Critical couplings of the finite-range well (1 − 2r)²/r, from Birman–Schwinger traces

In the continuum in three dimensions, H = −∇² − g v(r) (ħ = 1, mass ½), with v(r) = (1 − 2r)²/r for r < 1 and v = 0 beyond. Bound states with ℓ = 0 appear at couplings g₁ < g₂ < …. Bound the first two from the sums Tₙ = Σⱼ gⱼ⁻ⁿ, then repeat for ℓ = 1 and for ℓ = 2.

Bounds are rounded outwards (lower ones down, upper ones up). Percentages come from the printed numbers.

At zero energy the radial function is f, with f″ + 2f′/r = −g v f and f(0) = 1. It joins 1/r at r = 1 when the Jost function D(g) = f(1) + f′(1) vanishes. In f = Σ(−g)ⁿfₙ, with f₀ = 1, the step from v fₙ to fₙ₊₁ turns r^p into r^(p+2)/((p + 2)(p + 3)). With D = Σ(−g)ⁿdₙ, so that dₙ₊₁ = ∫₀¹ r v fₙ dr:

v f₀ = 1/r − 4 + 4r
f₁ = r/2 − 2r²/3 + r³/3
d₁ = 1 − 2 + 4/3 = 1/3 ≈ 0.3333333
v f₁ = 1/2 − 8r/3 + 5r² − 4r³ + 4r⁴/3
f₂ = r²/12 − 2r³/9 + r⁴/4 − 2r⁵/15 + 2r⁶/63
d₂ = 1/4 − 8/9 + 5/4 − 4/5 + 2/9 = 1/30 ≈ 0.03333333
v f₂ = r/12 − 5r²/9 + 53r³/36 − 91r⁴/45 + 493r⁵/315 − 208r⁶/315 + 8r⁷/63
f₃ = r³/144 − r⁴/36 + 53r⁵/1080 − 13r⁶/270 + 493r⁷/17640 − 26r⁸/2835 + 4r⁹/2835
d₃ = 1/36 − 5/36 + 53/180 − 91/270 + 493/2205 − 26/315 + 8/567 = 23/15876 ≈ 0.001448728
v f₃ = r²/144 − r³/18 + 203r⁴/1080 − 16r⁵/45 + 817r⁶/1960 − 2489r⁷/7938 + 661r⁸/4410 − 8r⁹/189 + 16r¹⁰/2835
f₄ = r⁴/2880 − r⁵/540 + 29r⁶/6480 − 2r⁷/315 + 817r⁸/141120 − 2489r⁹/714420 + 661r¹⁰/485100 − 2r¹¹/6237 + 4r¹²/110565
d₄ = 10883/314344800 ≈ 0.00003462122
d₅ ≈ 5.228929×10⁻⁷, d₆ ≈ 5.448415×10⁻⁹

Decimals are shown rounded, and later steps use unrounded values. D is the determinant Π(1 − g/gⱼ) of a positive kernel, so T₁ = d₁, T₂ = d₁T₁ − 2d₂, and so on by Newton's identities:

T₂ = 1/9 − 1/15 = 2/45 ≈ 0.04444444
T₃ = 2/135 − 1/90 + 23/5292 = 71/8820 ≈ 0.008049887
T₄ = 71/26460 − 1/675 + 23/47628 − 10883/78586200 = 17359/11226600 ≈ 0.001546238
T₅ ≈ 0.0003025452, T₆ ≈ 0.00005957210

Positivity means Tₙ^(−1/n) < g₁ < Tₙ₋₁/Tₙ. By Bonferroni's inequalities, the first zero of D cut off at order n is a lower bound for odd n and an upper one for even n. A validated node count gives 5.0616189 < g₁ < 5.0616190, and brackets give each printed bound's relative error, from the middle of that interval.

n | Tₙ^(−1/n) | Tₙ₋₁/Tₙ | zero at order n
1 | 3.00 (41%) | none | 3.00 (41%)
2 | 4.74 (6.4%) | 7.50 (48%) | none
3 | 4.989 (1.4%) | 5.53 (9.3%) | 4.86 (4.0%)
4 | 5.042 (0.39%) | 5.21 (2.9%) | 5.081 (0.38%)
5 | 5.0564 (0.10%) | 5.111 (0.98%) | 5.06064 (0.019%)
6 | 5.0601 (0.030%) | 5.079 (0.34%) | 5.061657 (0.00075%)

Four traces also define a 2×2 Ritz problem, (T₁ − gT₂)(T₃ − gT₄) = (T₂ − gT₃)², or g² − 40.20372g + 180.5614 = 0. Its roots G₁ ≈ 5.15116 and G₂ ≈ 35.053 give g₁ ≤ 5.152, 1.6 times closer than T₃/T₄, and g₂ ≤ 35.1. Taking G₂⁻⁴ ≈ 6.62×10⁻⁷ out of T₄ raises that trace's bound from 5.04290 to g₁ ≥ 5.04344, which removes 2.9% of its error. Taking G₁⁻² ≈ 0.037687 out of T₂ gives g₂ ≥ 12.1, which is 17% below the node count's g₂ ≈ 14.520.

For ℓ = 1, the divisor is (p + 2)(p + 5) and D = f(1) + f′(1)/3:
v f₀ = 1/r − 4 + 4r
f₁ = r/4 − 2r²/5 + 2r³/9
d₁ = 1/3 − 2/3 + 4/9 = 1/9 ≈ 0.1111111
v f₁ = 1/4 − 7r/5 + 127r²/45 − 112r³/45 + 8r⁴/9
f₂ = r²/40 − 7r³/90 + 127r⁴/1260 − 14r⁵/225 + 4r⁶/243
d₂ = 1/24 − 7/45 + 127/540 − 112/675 + 4/81 = 77/16200 ≈ 0.004753086
v f₂ = r/40 − 8r²/45 + 43r³/84 − 1223r⁴/1575 + 28429r⁵/42525 − 1912r⁶/6075 + 16r⁷/243
f₃ = r³/720 − 2r⁴/315 + 43r⁵/3360 − 1223r⁶/85050 + 28429r⁷/2976750 − 239r⁸/66825 + 4r⁹/6561
d₃ = 7067/64297800 ≈ 0.0001099104
d₄ ≈ 1.605385×10⁻⁶
T₂ = 1/81 − 77/8100 = 23/8100 ≈ 0.002839506
T₃ = 23/72900 − 77/145800 + 7067/21432600 = 251/2143260 ≈ 0.0001171113
T₄ ≈ 0.0000130123685 − 0.0000134964182 + 0.0000122122720 − 6.4215405×10⁻⁶ ≈ 5.306682×10⁻⁶
Then g² − 189.9756g + 3657.423 = 0, so 20.83 ≤ g₁ ≤ 21.74 and, from T₂, 37.1 ≤ g₂ ≤ 169.

For ℓ = 2, the divisor is (p + 2)(p + 7) and D = f(1) + f′(1)/5:
v f₀ = 1/r − 4 + 4r
f₁ = r/6 − 2r²/7 + r³/6
d₁ = 1/5 − 2/5 + 4/15 = 1/15 ≈ 0.06666667
v f₁ = 1/6 − 20r/21 + 83r²/42 − 38r³/21 + 2r⁴/3
f₂ = r²/84 − 5r³/126 + 83r⁴/1512 − 19r⁵/525 + r⁶/99
d₂ = 1/60 − 4/63 + 83/840 − 38/525 + 1/45 = 23/12600 ≈ 0.001825397
v f₂ = r/84 − 11r²/126 + 395r³/1512 − 3917r⁴/9450 + 38923r⁵/103950 − 3208r⁶/17325 + 4r⁷/99
f₃ = r³/2016 − 11r⁴/4536 + 79r⁵/15120 − 3917r⁶/623700 + 38923r⁷/8731800 − 401r⁸/225225 + 2r⁹/6237
d₃ = 19/661500 ≈ 0.00002872260
d₄ ≈ 2.998554×10⁻⁷
T₂ = 1/225 − 23/6300 = 1/1260 ≈ 0.0007936508
T₃ = 1/18900 − 23/189000 + 19/220500 = 23/1323000 ≈ 0.00001738473
T₄ = 23/19845000 − 23/15876000 + 19/9922500 − 1347889/1123782660000 ≈ 4.256731×10⁻⁷
Then g² − 409.4940g + 14859.51 = 0, so 39.15 ≤ g₁ ≤ 40.25 and, from T₃, 78 ≤ g₂ ≤ 370.

In these two cases node counts give g₁ ≈ 21.006 and 39.309, and g₂ ≈ 49.958 and 114.93, so g₂/g₁ goes from 2.87 to 2.38 and 2.92. Bargmann's 1/T₁ now falls short of g₁ by 57% and 62%, and T₂^(−1/2) by 11% and 9.7%. Since 35.1 < 39.15, the second ℓ = 0 level binds before the first ℓ = 2 level.